Moment hierarchy for the spin-1/2 Heisenberg model on a modulated honeycomb lattice, J = (0.8, 1, 0.5, 0.5)

Spins 1/2 sit on an infinite honeycomb lattice with a periodic pattern of couplings. Its 2D cell has eight sites (A, B1 to B3, C1 to C3, D), and C2(1,−1) is C2 shifted by (1,−1) cells. Each cell's twelve bonds form four symmetry classes:
class 1, J₁ = 0.8: A–B1, A–B2, A–B3 (making three-arm stars)
class 2, J₂ = 1: B1–C1, B2–C2(1,−1), B3–C3 (making dimers)
class 3, J₃ = 0.5: C1–D(0,−1), C2–D, C3–D (making three-arm stars)
class 4, J₄ = 0.5: B1–C2, B2–C3(0,−1), B3–C1(1,0) (making dimers)
H = Σ J Sᵢ·Sⱼ counts each bond once, with ħ = 1. Bound the ground-state energy per site, e.

Bounds and proved ranges are rounded outwards (lower ends down, upper ends up), and a tiny safety margin can shift even round values. Gaps and percentages come from the printed numbers.

Let c₁, c₂, c₃, c₄ be the means of ⟨S·S⟩ over each class. Then e = 0.3 c₁ + 0.375 c₂ + 0.1875 c₃ + 0.1875 c₄. Squares give a first bound. Their four-spin terms cancel by S×S = iS, and an unbonded pair is given its extreme S·S.
Let S be A's spin, and L₁ the sum over B1, B2, B3. For U = −2.5 S − 0.5 L₁ + iS×L₁ and V = 1.25 + S·L₁,
  0 ≤ U†·U + V² = 6.25 + 8S·L₁ + L₁².
On average S·L₁ = 3c₁ and L₁² ≤ 3.75, so 24c₁ ≥ −10.
Let S be B1's spin, and L₁ the spin of A, L₂ the spin of C1 and L₄ the spin of C2. For U = −1.97 S − 0.41 L₁ − 0.5 L₂ − 0.21 L₄ + iS×(0.81 L₁ + L₂ + 0.42 L₄) and V = 0.99 + S·(0.81 L₁ + L₂ + 0.42 L₄),
  0 ≤ U†·U + V² = 3.890775 + 5.0903 S·L₁ + 5.89 S·L₂ + 2.961 S·L₄ + 0.660175 L₁² + 1.625 L₁·L₂ + 0.6825 L₁·L₄ + L₂² + 0.84 L₂·L₄ + 0.1764 L₄².
On average S·L₁ = c₁, S·L₂ = c₂, S·L₄ = c₄, L₁² = 0.75, L₁·L₂ ≤ 0.25, L₁·L₄ ≤ 0.25, L₂² = 0.75, L₂·L₄ ≤ 0.25 and L₄² = 0.75, so 5.0903 c₁ + 5.89 c₂ + 2.961 c₄ ≥ −968813/160000.
Let S be C1's spin, and L₂ the spin of B1, L₃ the spin of D(0,−1) and L₄ the spin of B3(−1,0). For U = −1.97 S − 0.5 L₂ − 0.41 L₃ − 0.21 L₄ + iS×(L₂ + 0.81 L₃ + 0.42 L₄) and V = 0.99 + S·(L₂ + 0.81 L₃ + 0.42 L₄),
  0 ≤ U†·U + V² = 3.890775 + 5.89 S·L₂ + 5.0903 S·L₃ + 2.961 S·L₄ + L₂² + 1.625 L₂·L₃ + 0.84 L₂·L₄ + 0.660175 L₃² + 0.6825 L₃·L₄ + 0.1764 L₄².
On average S·L₂ = c₂, S·L₃ = c₃, S·L₄ = c₄, L₂² = 0.75, L₂·L₃ ≤ 0.25, L₂·L₄ ≤ 0.25, L₃² = 0.75, L₃·L₄ ≤ 0.25 and L₄² = 0.75, so 5.89 c₂ + 5.0903 c₃ + 2.961 c₄ ≥ −968813/160000.
Multiplying by 0.006882, 0.02649 and 0.03683 and adding gives e ≥ −0.45223 + R, with the remainder R = −0.00002 c₁ + 0.00205 c₂ + 0.00003 c₃ + 0.00001 c₄ (rounded away from zero). Since c₁ ≤ 1/4, c₂ ≥ −3/4, c₃ ≥ −3/4 and c₄ ≥ −3/4, R ≥ −0.00158. So e ≥ −0.4539.

Any state bounds e from above. These repeat a unit along the given cell vectors, perhaps with commuting or disjoint gates on top, so that interval arithmetic can evaluate them on the infinite lattice.
optimized unit | repeated by | e ≤
eight unentangled spins | (1,0) (0,1) | −0.2625 + 10⁻⁶
eight spins with 12 commuting gates exp(−iθSᶻSᶻ), one a bond, in local axes | (1,0) (0,1) | −0.3782
one 16-site cluster | (1,0) (1,−2) | −0.3783
one 16-site and one 8-site cluster joined by five 4-site gates | (1,1) (1,−2) | −0.3902

The matrix ⟨P†Q⟩ over any list of operators is positive semidefinite in every state. A ground state averaged over symmetries keeps its energy, so entries can be equated under translations and 3 point operations, and many vanish or coincide by spin symmetries and time reversal. Optimizing over the remaining entries, or moments, is a semidefinite program, whose dual certificate is verified in interval arithmetic. Lists are centred on A, B1, C1 and D, with 1 included, and reach is the sum of an operator's sites' distances from the centre, in bonds. For example, with A, B1, B2 as sites 0 to 2, the matrix's real part, summed over components, includes
P \ Q | S₀ | S₁ | S₂ | iS₀×S₁ | iS₀×S₂
S₀ | 3/4 | c₁ | c₁ | −c₁ | −c₁
S₁ | c₁ | 3/4 | ⟨S₁·S₂⟩ | c₁ | 0
S₂ | c₁ | ⟨S₁·S₂⟩ | 3/4 | 0 | c₁
iS₀×S₁ | −c₁ | c₁ | 0 | 3/8 − (1/2)c₁ | (1/2)⟨S₁·S₂⟩
iS₀×S₂ | −c₁ | 0 | c₁ | (1/2)⟨S₁·S₂⟩ | 3/8 − (1/2)c₁

rung | operators added (how many at each centre) | moments | e ≥ | relative gap to −0.3902 | uncertified c₁, c₂, c₃, c₄ | seconds
1 | Sᵢ to reach 1 (4+4+4+4) | 12 | −0.7876 | 102% | −0.75, −0.75, −0.75, −0.75 | <0.1
2 | Sᵢ to reach 4 (31+31+31+31) | 144 | −0.7876 | 102% | −0.75, −0.75, −0.75, −0.75 | <0.1
3 | Sᵢ·Sⱼ on bonds to reach 3 (9+9+9+9) | 188 | −0.5507 | 41% | −0.52, −0.53, −0.52, −0.51 | <0.1
4 | Sᵢ×Sⱼ on bonds to reach 5 (21+21+21+21) | 436 | −0.4260 | 9.2% | −0.38, −0.52, −0.38, −0.25 | 0.2
5 | rank-2 SᵢSⱼ on bonds to reach 3 (9+9+9+9) | 436 | −0.4260 | 9.2% | −0.38, −0.52, −0.38, −0.25 | 0.2
6 | products of spins two steps apart to reach 2 (27+27+27+27) | 948 | −0.4206 | 7.8% | −0.38, −0.51, −0.37, −0.25 | 0.8
7 | three-spin products to reach 2 (12+12+12+12) | 1284 | −0.4171 | 6.9% | −0.37, −0.51, −0.36, −0.25 | 1
8 | Sᵢ to reach 6 (64+64+64+64); Sᵢ·Sⱼ on bonds to reach 7 (36+36+36+36); Sᵢ×Sⱼ on bonds to reach 7 (36+36+36+36); rank-2 SᵢSⱼ on bonds to reach 7 (36+36+36+36); three-spin products to reach 5 (48+48+48+48) | 4436 | −0.4121 | 5.6% | −0.36, −0.51, −0.35, −0.24 | 32
Rank 2 is the symmetric traceless part of the tensor product, and pairs two steps apart get all three products. Three-spin products live on connected triples, as Sᵢ(Sⱼ·Sₖ) and Sᵢ·(Sⱼ×Sₖ). The levels of a two-arm star require c₁ + c₂ ≥ −1, but rungs 1, 2 and 3 have −1.50, −1.50 and −1.05. Rung 4 has −0.90.

Starting from rung 7's −0.4171, each group of operators is either dropped or extended by one shell, and the extensions' gains were used to choose rung 8:
operators | e ≥ if dropped | next reach (how many) | moments | e ≥ if extended
Sᵢ | −0.4299 | 5 (46+46+46+46) | 1720 | −0.4163
Sᵢ·Sⱼ on bonds | −0.4172 | 5 (21+21+21+21) | 1484 | −0.4171
Sᵢ×Sⱼ on bonds | −0.4301 | 7 (36+36+36+36) | 1836 | −0.4150
rank-2 SᵢSⱼ on bonds | −0.4171 | 5 (21+21+21+21) | 1484 | −0.4171
products of spins two steps apart | −0.4186 | 4 (81+81+81+81) | 2504 | −0.4161
three-spin products | −0.4206 | 3 (36+36+36+36) | 1572 | −0.4152
Dropping Sᵢ×Sⱼ on bonds costs most, 0.013 or 48% of that rung's gap. Of the extensions that were run, that of Sᵢ×Sⱼ on bonds gains most, 0.0021 or 7.8% of that rung's gap. Adding Sᵢ·Sⱼ on bonds gained 0.2369 at first, but only 0.0001 of that is lost by dropping them now.

Rung 8 raises the −0.4539 worked out above to −0.4121, with a separate certificate that isn't printed. So −0.4121 ≤ e ≤ −0.3902, which is 0.1277 to 0.1496 below the unentangled state's −0.2625. Quantum Monte Carlo on 800 sites at temperature 1/40 gives an uncertified −0.3972 ± 0.0001, 68% of the way from the lower bound to the upper. Minimizing and maximizing a mean under rung 7 and e ≤ −0.3902 bounds it too.
symmetry-averaged mean | rung 8, uncertified | best trial state | proved range
c₁ | −0.361 | −0.344 | −0.414 to −0.228
c₂ | −0.515 | −0.522 | −0.660 to −0.318
c₃ | −0.352 | −0.312 | not run
c₄ | −0.239 | −0.175 | −0.457 to −0.031
S·S on A–C1 (2 steps) | 0.200 | not run | 0.066 to 0.244
S·S on A–C2 (2 steps) | 0.165 | not run | −0.066 to 0.238
S·S on A–D (3 steps) | −0.211 | not run | −0.465 to 0.141
S·S on A–B1(1,0) (3 steps) | −0.150 | not run | not run
S·S on A–C1(0,1) (4 steps) | 0.147 | not run | not run

At other values of the spin S, rung 7 and a state with commuting gates, its repeating unit and angles chosen afresh for each row, give these bounds, beside the rung's uncertified means, all divided by S²:
S | e/S² ≥ | e/S² ≤ | relative gap | c₁ | c₂ | c₃ | c₄ | S·S on A–C1
1 | −1.3382 | −1.2556 | 6.6% | −1.24 | −1.46 | −1.22 | −1.03 | 0.87
3/2 | −1.2347 | −1.1828 | 4.4% | −1.15 | −1.28 | −1.14 | −1.03 | 0.91
2 | −1.1855 | −1.1480 | 3.3% | −1.11 | −1.21 | −1.10 | −1.03 | 0.93
5/2 | −1.1569 | −1.1277 | 2.6% | −1.09 | −1.16 | −1.08 | −1.02 | 0.95
3 | −1.1382 | −1.1143 | 2.1% | −1.07 | −1.13 | −1.07 | −1.02 | 0.95